Temple and Lehmann bounds for a linear potential with an exponential centre in the g wave

In the continuum in three dimensions, H = −∇² + V(r) (ħ = 1, mass ½), with V(r) = r + e^(−r). Bound the lowest level E with ℓ = 4, using N-term polynomials in r times r⁵ e^(−1.5r) or in r² times r⁵ e^(−0.175r²) as reduced radial functions. Errors are relative to the kinetic energy.

Bounds are rounded outwards (lower ones down, upper ones up), and Temple's parameter ρ is rounded down. Errors and the gap come from the printed numbers.

Temple's bound, E ≥ ⟨H⟩ − σ²/(ρ − ⟨H⟩) with σ² = ⟨H²⟩ − ⟨H⟩², follows from (H − E)(H − ρ) ≥ 0. It needs a ρ above ⟨H⟩ and no higher than the rest of this sector's spectrum. Interval arithmetic shows V + 20/r² ≥ 12.7334 + 0.25895376/sinh²(0.12r) − 10.650096 sech²(0.12r). That Pöschl–Teller potential, a constant plus α²s(s − 1)/sinh²(αr) − α²b(b + 1) sech²(αr) with α = 0.12, s = 4.77 and b = 26.7, adds −α²(b − s − 2n)² to that constant for n nodes. It therefore has its second level at 12.7334 − (0.12·19.93)² ≈ 7.014, so take ρ = 7.01. For reference, node counting gives 5.82414079 < E < 5.82414080, with a kinetic energy near 1.90. The tables give the N-term Ritz upper bound, that state's variance and Temple bound, and Lehmann's lower bound. Brackets give errors from the middle of the node count's interval.

For u = r⁵ e^(−1.5r), Hu/u = 15/r − 2.25 + r + e^(−r). ⟨1/r⟩ = 0.3, ⟨r⟩ = 11/3 ≈ 3.666667 and ⟨e^(−r)⟩ = 177147/4194304 ≈ 0.04223514, so ⟨H⟩ ≈ 5.958902. The square is 225/r² − 67.5/r + 35.0625 − 4.5r + r² + 30e^(−r)/r − 4.5e^(−r) + 2r e^(−r) + e^(−2r), so ⟨H²⟩ ≈ 22.50000 − 20.25000 + 35.06250 − 16.50000 + 14.66667 + 0.50682 − 0.19006 + 0.23229 + 0.00363 ≈ 36.03185 and σ² ≈ 0.5233. Temple subtracts 0.5233/1.051 ≈ 0.4979.
With u normalized and ru added, the matrices of 1, H and H² are S ≈ [[1, 3.66667], [3.66667, 14.6667]], H ≈ [[5.9589, 21.5328], [21.5328, 86.904]] and G ≈ [[36.0319, 127.025], [127.025, 517.562]]. From the unrounded entries, Ritz's equation is λ² − 13.4132λ + 44.3375 ≈ 0. Lehmann's bound, the best Temple bound in the span, is the root below ρ of det(G − ρH − λ(H − ρS)), here λ² − 17.7049λ + 68.8169 ≈ 0.
N | Ritz | its σ² | its Temple bound | Lehmann
1 | 5.96 (7.2%) | 0.523 | 5.46 (19%) | 5.46 (19%)
2 | 5.906 (4.3%) | 0.219 | 5.70 (6.5%) | 5.762 (3.3%)
3 | 5.8317 (0.40%) | 0.0504 | 5.788 (1.9%) | 5.803 (1.1%)
4 | 5.8317 (0.40%) | 0.0506 | 5.788 (1.9%) | 5.812 (0.64%)
6 | 5.82445 (0.016%) | 0.00431 | 5.8208 (0.18%) | 5.8224 (0.092%)
8 | 5.824164 (0.0012%) | 0.000180 | 5.82401 (0.0069%) | 5.824046 (0.0050%)
At N = 8 (50 ms), the Ritz state's innermost 1% of probability carries 11% of σ², and its outermost 1% carries 69%.

For u = r⁵ e^(−0.175r²), Hu/u = 3.85 + r − 0.1225r² + e^(−r). ⟨r⟩ = 512√35/(441√π) ≈ 3.87516731, ⟨r²⟩ = 110/7 ≈ 15.7142857 and ⟨e^(−r)⟩ ≈ 0.0287793216, so ⟨H⟩ ≈ 5.82894663. The square is 14.8225 + 7.7r + 0.05675r² − 0.245r³ + 0.01500625r⁴ + 7.7e^(−r) + 2r e^(−r) − 0.245r²e^(−r) + e^(−2r), so ⟨H²⟩ ≈ 14.822500 + 29.838788 + 0.891786 − 16.275703 + 4.379375 + 0.221601 + 0.186622 − 0.078141 + 0.001466 ≈ 33.988294 and σ² ≈ 0.011675. Temple subtracts 0.011675/1.1811 ≈ 0.009885.
Adding r²u gives S ≈ [[1, 15.7143], [15.7143, 291.837]], H ≈ [[5.82895, 91.5004], [91.5004, 1753.27]] and G ≈ [[33.9883, 532.907], [532.907, 10595]]. From the unrounded entries, Ritz's equation is λ² − 12.88810λ + 41.14721 ≈ 0. Lehmann's is λ² − 13.84435λ + 46.70077 ≈ 0.
N | Ritz | its σ² | its Temple bound | Lehmann
1 | 5.8290 (0.26%) | 0.0117 | 5.8190 (0.27%) | 5.8190 (0.27%)
2 | 5.8288 (0.25%) | 0.0117 | 5.8188 (0.28%) | 5.8195 (0.24%)
3 | 5.824264 (0.0065%) | 0.000610 | 5.82374 (0.021%) | 5.82385 (0.015%)
4 | 5.824215 (0.0039%) | 0.000387 | 5.82388 (0.014%) | 5.82389 (0.013%)
6 | 5.8241439 (0.00016%) | 0.0000256 | 5.824122 (0.00099%) | 5.824122 (0.00099%)
8 | 5.82414107 (0.000014%) | 3.02×10⁻⁶ | 5.8241385 (0.00012%) | 5.8241385 (0.00012%)
At N = 8 (1.2 s), the Ritz state's innermost 1% of probability carries 41% of σ², and its outermost 1% carries 16%.

With ρ = 7.01, the tables give at best 5.8241385 ≤ E ≤ 5.82414107, a gap of 0.00014%.